Deep tunnelling of CD₃ in ethylcyclopropane

The CD₃ group of ethylcyclopropane (SMILES CCC1CC1), with the dihedral H–C–C–C near 60°, turns about its C–C bond. In cm⁻¹, on 2π-periodic functions,

H = −2.94 d²/dφ² + V, V = 1116(1 − cos 3φ)/2 + 7(1 − cos 6φ)/2.

V was fitted to MP2/def2-TZVP energies along a relaxed scan, and F = 2.94 comes from the reduced moment of inertia; the rounded numbers define H.

The ground state, of energy E₀, has period 2π/3. The lowest level whose state gains a phase exp(2πi/3) over that angle lies higher by δ. Bound δ without subtracting two energies. All claims are about this model, not about experiment.

Bounds on E₀, δ and the integrals M and R are rounded outwards (lower ones down, upper ones up), but the tabulated q± and ψ± to the nearest. Ratios, percentages and bounds on δ come from the printed numbers.

Put θ = 3φ, let ψ be the ground state, and write M = ∫ψ² dθ and R = ∫ψ⁻² dθ over one period. Write the other state as fψ, with f(θ + 2π) = exp(2πi/3)f(θ). Then δ = min 26.46∫ψ²|f′|²/∫ψ²|f|². Over any period f changes by √3|f|, so by Cauchy–Schwarz 3|f|² ≤ R∫ψ²|f′|², and δ ≥ 79.38/(MR). Since 4·7 < 1116, V rises all the way from θ = 0 to π, and ψ falls. Now try f = 1 + (exp(2πi/3) − 1)t, with t(θ) = R⁻¹∫₀^θ ψ⁻². It has |f|² = 1 − 3t(1 − t), and ψ²t ≤ θ/R up to π, so ∫ψ²|f|² ≥ M − 3π²/R and δ ≤ 79.38/(MR − 3π²).

A rough E₀ is enough. With c = cos θ, exp(3.16c) has local energy 300.781 − 474.3864c + 257.219c² ≥ 82, which is Barta's lower bound. The state cos^12(θ/2) has ⟨c⟩ = 12/13 and energy 26.46·12²/92 + 1116/26 + 7·25/(13·14) ≈ 41.42 + 42.92 + 0.96. So 82 ≤ E₀ ≤ 85.4.

Start at the barrier top with ψ = 1, ψ′ = 0, and follow ψ″ = qψ, q = (V − E₀)/26.46, into the well. By Sturm's comparison a larger q makes ψ larger. On 6 steps of 30°, use q₊ = (max V − 82)/26.46 or q₋ = (min V − 85.4)/26.46, with values of ψ± at each step's end:

θ | V | q₋ | q₊ | ψ₋ | ψ₊
180° to 150° | 1116.0 to 1043.0 | 36.19 | 39.08 | 11.7 | 13.2
150° to 120° | 1043.0 to 842.3 | 28.60 | 36.32 | 204 | 315
120° to 90° | 842.3 to 565.0 | 18.13 | 28.73 | 2130 | 5540
90° to 60° | 565.0 to 284.3 | 7.515 | 18.25 | 11300 | 58500
60° to 30° | 284.3 to 76.5 | −0.3361 | 7.644 | 27200 | 313000
30° to 0° | 76.5 to 0.0 | −3.228 | −0.2076 | held | 764000

The first entries are cosh(6.016π/6) and cosh(6.251π/6). ψ₋ is held constant from the step on which it would turn down, since the true ψ keeps rising. Integrating exactly, M ≤ 2∫ψ₊² ≤ 3.58×10¹¹ and R ≤ 2∫ψ₋⁻² ≤ 0.333, which already proves δ ≥ 6.65×10⁻¹⁰ cm⁻¹. The table refines the steps, and its starred rows use 85.187 ≤ E₀ ≤ 85.188, from 13 plane waves and a Schur complement.

steps | M | R | δ | upper/lower | time
6 | [1.23×10⁹, 3.58×10¹¹] | [0.319, 0.333] | [6.65×10⁻¹⁰, 2.03×10⁻⁷] | 310 | 2 ms
20 | [1.08×10¹⁰, 6.20×10¹⁰] | [0.3201, 0.3221] | [3.97×10⁻⁹, 2.30×10⁻⁸] | 5.8 | 3 ms
100 | [2.13×10¹⁰, 3.26×10¹⁰] | [0.32038, 0.32114] | [7.58×10⁻⁹, 1.17×10⁻⁸] | 1.54 | 7 ms
500 | [2.43×10¹⁰, 2.86×10¹⁰] | [0.32046, 0.32104] | [8.64×10⁻⁹, 1.02×10⁻⁸] | 1.18 | 40 ms
2500 | [2.50×10¹⁰, 2.78×10¹⁰] | [0.32047, 0.32102] | [8.89×10⁻⁹, 9.91×10⁻⁹] | 1.11 | 200 ms
2500* | [2.516×10¹⁰, 2.550×10¹⁰] | [0.3209763, 0.3209851] | [9.69×10⁻⁹, 9.83×10⁻⁹] | 1.014 | 200 ms
20000* | [2.5309×10¹⁰, 2.5352×10¹⁰] | [0.3209800, 0.3209813] | [9.754×10⁻⁹, 9.772×10⁻⁹] | 1.0018 | 1.5 s

At 2500 steps the rough E₀ accounts for 87% of ln(upper/lower). In the end E₀ is known to 0.001 cm⁻¹ and δ to 1.8×10⁻¹¹, or 0.18% of itself; subtraction would need both levels to 13 digits (uncertified, it gives 9.7632×10⁻⁹). Half a tunnelling period of the CD₃ group in ethylcyclopropane is about 0.0017 s. Mathieu's deep-well formula 158.76·√(2/π)·s^(3/4)·exp(−4√s), with s = 1116/26.46 ≈ 42.1769 and the term 7(1 − cos 6φ)/2 ignored, gives 1.10×10⁻⁸, or 1.13 times the lower bound.

Gaps and ratios use the printed bounds unless stated. Intermediate decimals and uncertified values are each rounded from full precision. The final bounds are the row with 20000 steps, and the worked staircase is the first row.